Building a superpotential for a Gaussian shell, one function at a time

In the continuum in three dimensions, H = −∇² + V(r) (ħ = 1, mass ½), with V(r) = −10e^(−(r − 2)²). Bound the lowest level E with ℓ = 0 and with ℓ = 1 by factorizing H. Errors are relative to the binding energy.

Bounds are rounded outwards (lower ones down, upper ones up). Errors come from the printed numbers, unless stated otherwise.

For ℓ = 0 and any φ(r), let A = d/dr − 1/r + φ. On reduced radial functions H = A†A + L, where L = V + φ′ + 2φ/r − φ², so E ≥ inf L (Barta), as A†A ≥ 0. If the solution of Au = 0 has a finite norm and energy, it gives the upper bound ⟨L⟩. Maximizing inf L is a convex problem. Of 27 candidate terms, each step adds the one that does best and can be rounded and proved in interval arithmetic, with near ties going to the shorter formula. A few of the others, picked by rank, are compared with it, using unrounded and uncertified optima. The tables give each step's bounds, L at a few radii, and the time to round and prove the lower bound. Errors are measured from the middle of the node count's interval.

1. Alone, r/√(25 + r²) leaves an error of 32%. Using r/(25 + r²) instead would make it about the same, and using r e^(−0.04r²) instead would make it about the same. With φ = 2r/√(25 + r²), L = 6/√(25 + r²) − 4r²/(25 + r²) − 2r²/(25 + r²)^(3/2) − 10e^(−(r − 2)²) ≥ −9.5, tightest at r ≈ 2.0. Here u = r exp(−2√(25 + r²)).
2. Adding r e^(−r) removes 24% of the error. That gain would be 98% as large with r e^(−0.25r²), under 1% with 1/√r and under 1% with a constant. With φ = 2.9r/√(25 + r²) − 3r e^(−r), L = 8.7/√(25 + r²) − 8.41r²/(25 + r²) − 2.9r²/(25 + r²)^(3/2) − 9e^(−r) + 3r e^(−r) + 17.4r²e^(−r)/√(25 + r²) − 9r²e^(−2r) − 10e^(−(r − 2)²) ≥ −8.94, tightest at r ≈ 2.0. Here u = r exp(−2.9√(25 + r²) − 3e^(−r) − 3r e^(−r)).
3. Adding r/√(0.25 + r²) removes 65% of the error. That gain would be 94% as large with e^(−0.2r), 25% with r/(25 + r²) and under 1% with 1/r. With φ = −23r/√(25 + r²) − 38.4r e^(−r) + 20.23r/√(0.25 + r²), φ′ = −575/(25 + r²)^(3/2) + 38.4(r − 1)e^(−r) + 40.46/(1 + 4r²)^(3/2) and L ≥ −7.81, tightest at r ≈ 0 and 2.2.
4. Adding r e^(−0.2r) removes 74% of the error. That gain would be 94% as large with r/(25 + r²). With φ = −37r/√(25 + r²) − 60.3r e^(−r) + 34.37r/√(0.25 + r²) − 2.056r e^(−0.2r), φ′ = −925/(25 + r²)^(3/2) + 60.3(r − 1)e^(−r) + 68.74/(1 + 4r²)^(3/2) + 0.4112(r − 5)e^(−0.2r) and L ≥ −7.37, tightest at r ≈ 1.4, 2.1 and 3.8.

A validated node count gives −7.213 < E < −7.212.
step | lower | error | upper | error | L(0.8) | L(1.5) | L(2) | L(2.5) | L(3) | time
1 | −9.5 | 32% | −5.84 | 19% | −1.29 | −7.00 | −9.49 | −7.59 | −3.80 | 30 ms
2 | −8.94 | 24% | −6.33 | 12% | −4.02 | −7.20 | −8.93 | −6.92 | −3.41 | 70 ms
3 | −7.81 | 8.3% | u ∉ L² | – | −5.01 | −6.70 | −7.69 | −7.50 | −6.68 | 0.2 s
4 | −7.37 | 2.2% | u ∉ L² | – | −5.64 | −7.35 | −7.36 | −7.20 | −6.96 | 0.3 s

Refitting without one term multiplies the final unrounded error by 8.6 (r/√(25 + r²)), 10 (r e^(−r)), 9.6 (r/√(0.25 + r²)) and 3.9 (r e^(−0.2r)).

For ℓ = 1, L = V + φ′ + 4φ/r − φ².

1. Alone, r/√(25 + r²) leaves an error of 30%. Using r/(25 + r²) instead would make it about the same, and using r e^(−0.04r²) instead would make it about the same. With φ = 2.9r/√(25 + r²), L = 14.5/√(25 + r²) − 8.41r²/(25 + r²) − 2.9r²/(25 + r²)^(3/2) − 10e^(−(r − 2)²) ≥ −8.59, tightest at r ≈ 2.1 and ∞. Here u = r² exp(−2.9√(25 + r²)).
2. Adding r e^(−r²) removes 11% of the error. That gain would be 59% as large with r e^(−r). With φ = 2.8r/√(25 + r²) − 2r e^(−r²), L = 14/√(25 + r²) − 7.84r²/(25 + r²) − 2.8r²/(25 + r²)^(3/2) − 10e^(−(r − 2)²) − 10e^(−r²) + 4r²e^(−r²) + 11.2r²e^(−r²)/√(25 + r²) − 4r²e^(−2r²) ≥ −8.38, tightest at r ≈ 2.1. Here u = r² exp(−2.8√(25 + r²) − e^(−r²)).
3. Adding r e^(−4r²) removes 11% of the error. That gain would be 82% as large with e^(−2r). With φ = 2.8r/√(25 + r²) − 4r e^(−r²) + 26r e^(−4r²), φ′ = 70/(25 + r²)^(3/2) + (8r² − 4)e^(−r²) + 26(1 − 8r²)e^(−4r²) and L ≥ −8.18, tightest at r ≈ 2.1.

A validated node count gives −6.630 < E < −6.629.
step | lower | error | upper | error | L(0.9) | L(1.6) | L(2.1) | L(2.5) | L(3) | time
1 | −8.59 | 30% | −5.83 | 12% | −0.41 | −6.59 | −8.57 | −6.98 | −3.55 | 30 ms
2 | −8.38 | 26% | −6.00 | 9.5% | −3.34 | −6.25 | −8.37 | −6.90 | −3.47 | 60 ms
3 | −8.18 | 23% | −5.97 | 9.9% | −7.80 | −6.01 | −8.18 | −6.85 | −3.47 | 0.1 s

These factorizations alone put the excitation energy below 1.4.